Checking a proposed bound for the XY model in a field on an open chain of four sites

Each site has a spin ½ with Pauli matrices X, Y, Z, and a string is a product of these. A bound on the lowest eigenvalue E₀ is claimed by adding the numbered lines. Is the proof sound, and is the claim true?
  (a) H = 2X₁X₂ + 2X₂X₃ + 2X₃X₄ + Y₁Y₂ + Y₂Y₃ + Y₃Y₄ − 2Z₁ − 3Z₂ − 2Z₃ − 2Z₄
    (1) −2Z₁ + 2X₁X₂ − 3Z₂ ≥ −√17, as these anticommute
    (2) Y₁Y₂ + 2X₂X₃ ≥ −√5, as these anticommute
    (3) −2Z₃ + Y₂Y₃ + 2X₃X₄ ≥ −3, as these anticommute
    (4) −2Z₄ + Y₃Y₄ ≥ −√5, as these anticommute
    Claim: E₀ ≥ −3 − 2√5 − √17
  (b) H = 4X₁X₂ + 4X₂X₃ + 4X₃X₄ + 2Y₁Y₂ + Y₂Y₃ + 2Y₃Y₄ − 4Z₁ − 4Z₂ − 4Z₃ − 4Z₄
    (1) −4Z₁ + 4X₁X₂ ≥ −4√2, as these anticommute
    (2) −4Z₂ + 2Y₁Y₂ + 4X₂X₃ ≥ −6, as these anticommute
    (3) −4Z₃ + Y₂Y₃ + 4X₃X₄ ≥ −√33, as these anticommute
    (4) −4Z₄ + Y₃Y₄ ≥ −√17, as these anticommute
    Claim: E₀ ≥ −6 − 4√2 − √17 − √33

Proved bounds are rounded outwards (lower ones down, upper ones up). Percentages come from the rounded numbers as printed.

(a) Line by line:
(1) Z₁ and Z₂ commute, and leave the cross term 2(−2Z₁)(−3Z₂) = 12Z₁Z₂. The square is 17 + 12Z₁Z₂, so the minimum is −√29, not −√17.
(2) (Y₁Y₂ + 2X₂X₃)² = 5, so the minimum is −√5.
(3) (−2Z₃ + Y₂Y₃ + 2X₃X₄)² = 9, so the minimum is −3.
(4) (−2Z₄ + Y₃Y₄)² = 5, so the minimum is −√5.
The left sides add up to H. With line (1) corrected, the argument proves only E₀ ≥ −√29 − √5 − 3 − √5 = −3 − 2√5 − √29 ≥ −12.8574, against the claimed −3 − 2√5 − √17 ≈ −11.5952.

For an upper bound, take these blocks side by side (unnormalized, with Z = 1 on ↑):
  3|↑⟩ − |↓⟩ on site 1, with ⟨X₁⟩ = −3/5, ⟨Y₁⟩ = 0, ⟨Z₁⟩ = 4/5
  5|↑⟩ + 2|↓⟩ on site 2, with ⟨X₂⟩ = 20/29, ⟨Y₂⟩ = 0, ⟨Z₂⟩ = 21/29
  2|↑⟩ − |↓⟩ on site 3, with ⟨X₃⟩ = −4/5, ⟨Y₃⟩ = 0, ⟨Z₃⟩ = 3/5
  3|↑⟩ + |↓⟩ on site 4, with ⟨X₄⟩ = 3/5, ⟨Y₄⟩ = 0, ⟨Z₄⟩ = 4/5
A term's mean is the product of its parts' means in the blocks. This gives ⟨H⟩ = 2·(−3/5)·(20/29) + 2·(20/29)·(−4/5) + 2·(−4/5)·(3/5) − 2·(4/5) − 3·(21/29) − 2·(3/5) − 2·(4/5) = −6861/725 ≤ −9.4634. That does not contradict the claim.

On any set of mutually anticommuting strings P, Σ⟨P⟩² ≤ 1, because the operator Σ⟨P⟩P has the mean Σ⟨P⟩² and squares to that same number. These inequalities can be added with weights. The weighted sets
  5 × {X₁X₂, Z₁}
  5 × {X₂X₃, Y₁Y₂, Z₂}
  3 × {X₁X₂, Y₂Y₃, Z₂}
  2 × {X₃X₄, Y₂Y₃, Z₃}
  5 × {X₃X₄, Z₄}
  4 × {X₂X₃, Y₃Y₄, Z₃}
add up to 8⟨X₁X₂⟩² + 9⟨X₂X₃⟩² + 7⟨X₃X₄⟩² + 5⟨Y₁Y₂⟩² + 5⟨Y₂Y₃⟩² + 4⟨Y₃Y₄⟩² + 5⟨Z₁⟩² + 8⟨Z₂⟩² + 6⟨Z₃⟩² + 5⟨Z₄⟩² ≤ 24. By Cauchy–Schwarz, with each squared coupling divided by its coefficient in that sum,
  ⟨H⟩² ≤ 24·(4/8 + 4/9 + 4/7 + 1/5 + 1/5 + 1/4 + 4/5 + 9/8 + 4/6 + 4/5) = 2801/21,
so E₀ ≥ −11.5491. The claim is true, though its proof was not sound.

Hence −11.5491 ≤ E₀ ≤ −9.4634, a gap of 22% of the trial energy's depth below the spectrum's mean (at 0). Numerically (uncertified) E₀ ≈ −9.4764, so the lower bound has over 99% of the slack.

(b) Line by line:
(1) (−4Z₁ + 4X₁X₂)² = 32, so the minimum is −4√2.
(2) (−4Z₂ + 2Y₁Y₂ + 4X₂X₃)² = 36, so the minimum is −6.
(3) (−4Z₃ + Y₂Y₃ + 4X₃X₄)² = 33, so the minimum is −√33.
(4) (−4Z₄ + Y₃Y₄)² = 17, so the minimum is −√17.
The left sides add up to H − (Y₃Y₄), not to H. With the missing term bounded by its size, the argument proves only E₀ ≥ −4√2 − 6 − √33 − √17 − 1 = −7 − 4√2 − √17 − √33 ≥ −22.5246, against the claimed −6 − 4√2 − √17 − √33 ≈ −21.5245.

For an upper bound, take these blocks side by side:
  5|↑↑⟩ − 3|↑↓⟩ + 2|↓↑⟩ − |↓↓⟩ on sites 1 and 2, with ⟨Z₁⟩ = 29/39, ⟨X₂⟩ = −34/39, ⟨Y₂⟩ = 0, ⟨Z₂⟩ = 19/39, ⟨X₁X₂⟩ = −22/39, ⟨Y₁Y₂⟩ = −2/39
  5|↑↑⟩ − 2|↑↓⟩ + 3|↓↑⟩ − |↓↓⟩ on sites 3 and 4, with ⟨X₃⟩ = 34/39, ⟨Y₃⟩ = 0, ⟨Z₃⟩ = 19/39, ⟨Z₄⟩ = 29/39, ⟨X₃X₄⟩ = −22/39, ⟨Y₃Y₄⟩ = −2/39
This gives ⟨H⟩ = 4·(−22/39) + 4·(−34/39)·(34/39) + 4·(−22/39) + 2·(−2/39) + 2·(−2/39) − 4·(29/39) − 4·(19/39) − 4·(19/39) − 4·(29/39) ≤ −17.6042. That does not contradict the claim.

The weighted sets
  4 × {X₁X₂, Z₁}
  3 × {X₂X₃, Y₁Y₂, Z₂}
  1 × {X₁X₂, Y₂Y₃, Z₂}
  1 × {X₃X₄, Y₂Y₃, Z₃}
  4 × {X₃X₄, Z₄}
  3 × {X₂X₃, Y₃Y₄, Z₃}
add up to 5⟨X₁X₂⟩² + 6⟨X₂X₃⟩² + 5⟨X₃X₄⟩² + 3⟨Y₁Y₂⟩² + 2⟨Y₂Y₃⟩² + 3⟨Y₃Y₄⟩² + 4⟨Z₁⟩² + 4⟨Z₂⟩² + 4⟨Z₃⟩² + 4⟨Z₄⟩² ≤ 16. By Cauchy–Schwarz,
  ⟨H⟩² ≤ 16·(16/5 + 16/6 + 16/5 + 4/3 + 1/2 + 4/3 + 16/4 + 16/4 + 16/4 + 16/4) = 6776/15,
so E₀ ≥ −21.2541. The claim is true, though its proof was not sound.

Hence −21.2541 ≤ E₀ ≤ −17.6042, a gap of 21% of the trial energy's depth below the spectrum's mean (at 0). Numerically E₀ ≈ −17.6283, so the lower bound has over 99% of the slack.